Weighted clusters for the spin-1 Heisenberg model on the tetragonal lattice, J = (1, 0.3)

Spins 1 sit on the infinite tetragonal lattice (square layers in a simple stack). Its 3D cell has one site (A), and A(1,0,0) is A shifted by (1,0,0) cells. Each cell's three bonds form two symmetry classes:
class 1, J₁ = 1: A–A(1,0,0), A–A(0,1,0) (in a layer, making sheets)
class 2, J₂ = 0.3: A–A(0,0,1) (between layers, making chains)
H = Σ J Sᵢ·Sⱼ counts each bond once, with ħ = 1. Bound the ground-state energy per site, e.

Bounds are rounded outwards (lower ones down, upper ones up), and a tiny safety margin can shift even round values. Gaps and percentages come from the printed numbers.

Let c₁, c₂ be the means of ⟨S·S⟩ over each class. Then e = 2c₁ + 0.3 c₂. Adding angular momenta shows 4c₁ ≥ −5 on a four-arm star (A, A(1,0,0), A(−1,0,0), A(0,1,0), A(0,−1,0)) and 4c₁ + 2c₂ ≥ −7 on a six-arm star (A, A(1,0,0), A(−1,0,0), A(0,1,0), A(0,−1,0), A(0,0,1), A(0,0,−1)). Multiplying by 0.35 and 0.15 and summing gives e ≥ −2.8000.

Any state bounds e from above. These repeat a unit along the given cell vectors, perhaps with commuting or disjoint gates on top, so that interval arithmetic can evaluate them on the infinite lattice.
optimized unit | repeated by | e ≤
two unentangled spins | (1,1,0) (1,0,1) (0,1,1) | −2.3 + 10⁻⁶
two spins with 6 commuting gates exp(−iθSᶻSᶻ), one a bond, in local axes | (1,1,0) (1,0,1) (0,1,1) | −2.5397
one 10-site and one 6-site cluster | (2,−1,−1) (1,2,1) (0,2,−2) | −2.4582
one 10-site and one 6-site cluster joined by four 3-site and one 2-site gate | (2,2,0) (2,−1,1) (1,−1,−2) | −2.5370

For Anderson's cluster bound, spread one cell's total couplings, 2 for c₁ and 0.3 for c₂, over the matching terms in a cluster, to make an operator W. Averaged over its symmetry copies, ⟨W⟩ = e in the ground state, so e ≥ λ for its lowest eigenvalue λ. The weights can be tuned, and other terms added with weights that cancel over equivalent places, since neither changes that average. These are six of 31 clusters tried with tuned weights, each the best trade-off of bound and simplicity in its size range, except V, picked as a weaker contrast:
I, a class-2 bond with two of its ten neighbours: A, A(0,0,1), A(0,1,0), A(0,−1,0)
II, A with four of its six neighbours: A, A(0,0,1), A(0,0,−1), A(0,1,0), A(0,−1,0)
III, A with its six neighbours: A, A(0,0,1), A(0,0,−1), A(1,0,0), A(−1,0,0), A(0,1,0), A(0,−1,0)
IV, a class-2 bond with six of its ten neighbours: A, A(0,0,1), A(−1,0,0), A(−1,0,1), A(1,0,0), A(1,0,1), A(0,1,0), A(0,−1,0)
V, a hexagon with two of its 20 neighbours: A, A(1,0,0), A(1,1,0), A(1,1,1), A(0,1,1), A(0,0,1), A(0,1,0), A(1,0,1)
VI, A with its six neighbours and two further sites: A, A(0,0,1), A(0,0,−1), A(0,0,2), A(0,0,−2), A(1,0,0), A(−1,0,0), A(0,1,0), A(0,−1,0)

The table has certified lower bounds on e, with the number of free weights in brackets. The gap is from a row's best bound to the best trial state's energy, relative to that energy's magnitude, 2.5397.
cluster | sites | bonds by class | equal weights | tuned weights | added pair terms | added four-site terms | gap | seconds
I | 4 | 2+1 | −3.2067 | none free | none free | none free | 26% | <0.1
II | 5 | 2+2 | −3.1873 | none free | none free | none free | 25% | <0.1
III | 7 | 4+2 | −2.7541 | none free | none free | none free | 8.4% | 0.1
IV | 8 | 6+3 | −2.9482 | −2.7719 (3) | −2.7683 (14) | −2.7683 (33) | 9.0% | 2
V | 8 | 8+4 | −3.1274 | none free | none free | none free | 23% | 0.1
VI | 9 | 4+4 | −2.8592 | −2.7541 (1) | −2.7499 (4) | not run | 8.3% | 2
On VI, tuned weights close 33% of the gap from −2.8592 and added pair terms 1.3%. The 7 sites of III beat the 8 of V by 0.3733.

Number the sites of III from 1 to 7. Equal weights put 0.5 for c₁ on 1–4, 1–5, 1–6, 1–7; 0.15 for c₂ on 1–2, 1–3. For total Sᶻ = 3, 4, 5, 6, 7, W's lowest levels are −2.7541, −2.7541, −2.7541, −0.4598, 2.3000, and no other sector goes below the least of them. Interval Cholesky factorization proves W ≥ −2.7541, so e ≥ −2.7541.

The best lower bound is the table's entry for VI with added pair terms, whose certificate isn't printed. So −2.7499 ≤ e ≤ −2.5397, which is 0.2397 to 0.4499 below the unentangled state's −2.3. Quantum Monte Carlo on 1000 sites at temperature 1/20 gives an uncertified −2.5800 ± 0.0005, 81% of the way from the lower bound to the upper.
uncertified mean | optimum of cluster VI | best trial state | difference × coefficient in e
c₁ | −1.2350 | −1.1263 | 0.2174
c₂ | −0.9330 | −0.9575 | −0.0074
The last column adds up to 0.2100, which differs from cluster VI's gap of 0.2102 owing to rounding.

Reusing cluster III, without added terms, at other values of J₂ gives these bounds, beside its uncertified means:
J₂ | e ≥ | c₁ | c₂
−0.3 | −2.8001 | −1.25 | 1.00
−0.1 | −2.6001 | −1.25 | 1.00
0.1 | −2.5786 | −1.25 | −0.82
0.5 | −2.9498 | −1.22 | −1.02
0.7 | −3.1610 | −1.20 | −1.09
1.1 | −3.6178 | −1.16 | −1.19
Used as a trial state at another J₂, the original ground state has energy e + (c₂)(J₂ − 0.3), which can't be below that row's bound. Since e ≤ −2.5397, J₂ = 1.1 gives c₂ ≥ (−3.6178 + 2.5397)/0.8 ≥ −1.348 and J₂ = −0.1 gives c₂ ≤ (−2.6001 + 2.5397)/(−0.4) ≤ 0.151.